Excited levels of a sum of two powers, bounded by tangent power laws

In the continuum in three dimensions, H = −∇² + V(r) (ħ = 1, mass ½), with V(r) = r + 15√r. A level (n,ℓ) has n radial nodes and angular momentum ℓ. Bound (0,5), (1,4), (2,2), (3,4), (6,0), (2,8), (0,12), (8,1) and (0,20), with errors relative to each level's kinetic energy.

Bounds are rounded outwards (lower ones down, upper ones up). Errors and gaps come from the printed numbers.

Here V′ = 7.5/√r + 1 is positive, and V″ = −3.75/r^(3/2). If V is a convex function of h(r), each tangent c + a h lies below V and bounds every level from below, by min–max. Concavity gives upper bounds. Any contact radius t is valid. The tables round the best t, and give the tangent's a and c, the level in the potential a h, and the bound that results. Errors are measured from the middle of the node count's intervals, in the last table.

For h = −1/r, rV″ + 2V′ = 11.25/√r + 2 is positive, so V is convex in h. Then a = 7.5t^(3/2) + t² and c = 22.5√t + 2t. The Coulomb levels give E ≥ c − 0.25a²/N², with N = n + ℓ + 1. This is best where t³V′ = 7.5t^(5/2) + t³ equals 2N².
level | N | t | a | c | level of a h | lower | error
(0,5) | 6 | 2.3 | 31.45 | 38.723 | −6.869 | 31.85 | 9.9%
(1,4) | 6 | 2.3 | 31.45 | 38.723 | −6.869 | 31.85 | 28%
(2,2) | 5 | 1.99 | 25.014 | 35.720 | −6.257 | 29.46 | 53%
(3,4) | 8 | 2.9 | 45.45 | 44.116 | −8.069 | 36.04 | 47%
(6,0) | 7 | 2.6 | 38.203 | 41.480 | −7.446 | 34.03 | 89%
(2,8) | 11 | 3.7 | 67.07 | 50.680 | −9.294 | 41.38 | 26%
(0,12) | 13 | 4.2 | 82.196 | 54.511 | −9.994 | 44.51 | 4.8%
(8,1) | 10 | 3.4 | 58.58 | 48.29 | −8.58 | 39.7 | 83%
(0,20) | 21 | 6 | 146.23 | 67.114 | −12.122 | 54.99 | 2.9%

For h = r², rV″ − V′ = −11.25/√r − 1 is negative, so V is concave in h. Then a = 3.75/t^(3/2) + 0.5/t and c = 11.25√t + 0.5t. The oscillator gives E ≤ c + M√a, with M = 4n + 2ℓ + 3. This is best where t³V′ = 7.5t^(5/2) + t³ equals 0.5M².
level | M | t | a | c | level of a h | upper | error
(0,5) | 13 | 2.4 | 1.2169 | 18.628 | 14.341 | 32.97 | 6.1%
(1,4) | 15 | 2.7 | 1.03044 | 19.836 | 15.227 | 35.07 | 16%
(2,2) | 15 | 2.7 | 1.03044 | 19.836 | 15.227 | 35.07 | 25%
(3,4) | 23 | 3.8 | 0.63782 | 23.830 | 18.369 | 42.20 | 23%
(6,0) | 27 | 4.3 | 0.53684 | 25.478 | 19.783 | 45.27 | 32%
(2,8) | 27 | 4.3 | 0.53684 | 25.478 | 19.783 | 45.27 | 14%
(0,12) | 27 | 4.3 | 0.53684 | 25.478 | 19.783 | 45.27 | 3.0%
(8,1) | 37 | 5.5 | 0.3816 | 29.13 | 22.86 | 52.0 | 31%
(0,20) | 43 | 6.1 | 0.33087 | 30.835 | 24.734 | 55.57 | 1.8%

For h = √r, rV″ + V′/2 = 0.5 is positive, so V is convex in h. Then a = 15 + 2√t and c = −t. By scaling, E ≥ c + ε a^(4/5), where ε is a node-count bound for −∇² + √r.
level | ε | t | a | c | level of a h | lower | error
(0,5) | 3.4424 | 2.4 | 18.0984 | −2.4000 | 34.9119 | 32.511 | 0.44%
(1,4) | 3.5727 | 2.6 | 18.2249 | −2.6000 | 36.4358 | 33.835 | 1.2%
(2,2) | 3.5024 | 2.5 | 18.1623 | −2.500 | 35.621 | 33.12 | 1.9%
(3,4) | 4.1726 | 3.5 | 18.7417 | −3.500 | 43.516 | 40.01 | 2.0%
(6,0) | 4.3646 | 3.8 | 18.899 | −3.800 | 45.824 | 42.02 | 3.0%
(2,8) | 4.5307 | 4 | 19.000 | −4.000 | 47.771 | 43.77 | 1.3%
(0,12) | 4.6425 | 4.2 | 19.09878 | −4.2000 | 49.1537 | 44.953 | 0.26%
(8,1) | 4.9579 | 4.8 | 19.3818 | −4.800 | 53.114 | 48.31 | 3.2%
(0,20) | 5.6053 | 6.1 | 19.93964 | −6.1000 | 61.4289 | 55.328 | 0.19%

For h = r, V″ = −3.75/r^(3/2) is negative, so V is concave in h. Then a = 7.5/√t + 1 and c = 7.5√t. By scaling, E ≤ c + ε a^(2/3), where ε is a node-count bound for −∇² + r.
level | ε | t | a | c | level of a h | upper | error
(0,5) | 6.4931 | 2.4 | 5.8412 | 11.619 | 21.060 | 32.68 | 2.0%
(1,4) | 6.9993 | 2.6 | 5.651303 | 12.0934 | 22.2069 | 34.31 | 5.3%
(2,2) | 6.8689 | 2.6 | 5.6513 | 12.093 | 21.793 | 33.89 | 8.9%
(3,4) | 9.1684 | 3.6 | 4.952847075 | 14.2302495 | 26.6397512 | 40.88 | 7.9%
(6,0) | 10.041 | 4 | 4.7500 | 15.000 | 28.373 | 43.38 | 12%
(2,8) | 10.383 | 4.1 | 4.7040 | 15.186 | 29.150 | 44.34 | 4.6%
(0,12) | 10.645 | 4.3 | 4.61682 | 15.5523 | 29.5149 | 45.068 | 0.90%
(8,1) | 12.4 | 5.1 | 4.321 | 16.94 | 32.90 | 49.9 | 12%
(0,20) | 14.553 | 6.1 | 4.03666 | 18.5236 | 36.8950 | 55.419 | 0.55%

A validated node count gives the true levels. They are shown with the gap between the best bounds above, the uncertified kinetic energy and mean radius, and the local power 1 + rV″/V′ there:
level | E between | envelope gap | ⟨T⟩ | ⟨r⟩ | power
(0,5) | 32.5418 and 32.5419 | 2.4% | 6.99 | 2.41 | 0.59
(1,4) | 33.9198 and 33.9199 | 6.5% | 7.31 | 2.64 | 0.59
(2,2) | 33.254 and 33.255 | 11% | 7.17 | 2.59 | 0.59
(3,4) | 40.187 and 40.188 | 9.9% | 8.76 | 3.61 | 0.60
(6,0) | 42.293 and 42.294 | 15% | 9.26 | 4.01 | 0.61
(2,8) | 43.893 and 43.894 | 5.9% | 9.61 | 4.16 | 0.61
(0,12) | 44.9790 and 44.9791 | 1.2% | 9.85 | 4.26 | 0.61
(8,1) | 48.650 and 48.651 | 15% | 10.8 | 5.11 | 0.62
(0,20) | 55.3517 and 55.3518 | 0.74% | 12.3 | 6.10 | 0.62

Of the eight steps between these levels in order of energy, the envelopes prove (0,5) < (2,2), (1,4) < (3,4), (3,4) < (6,0), (6,0) < (2,8), (2,8) < (0,12), (0,12) < (8,1) and (8,1) < (0,20). Convexity in −1/r itself (Baumgartner–Grosse–Martin) puts (1,4) above (0,5), in fact by 1.4. Concavity in r² puts (2,2) below (1,4), in fact by 0.67.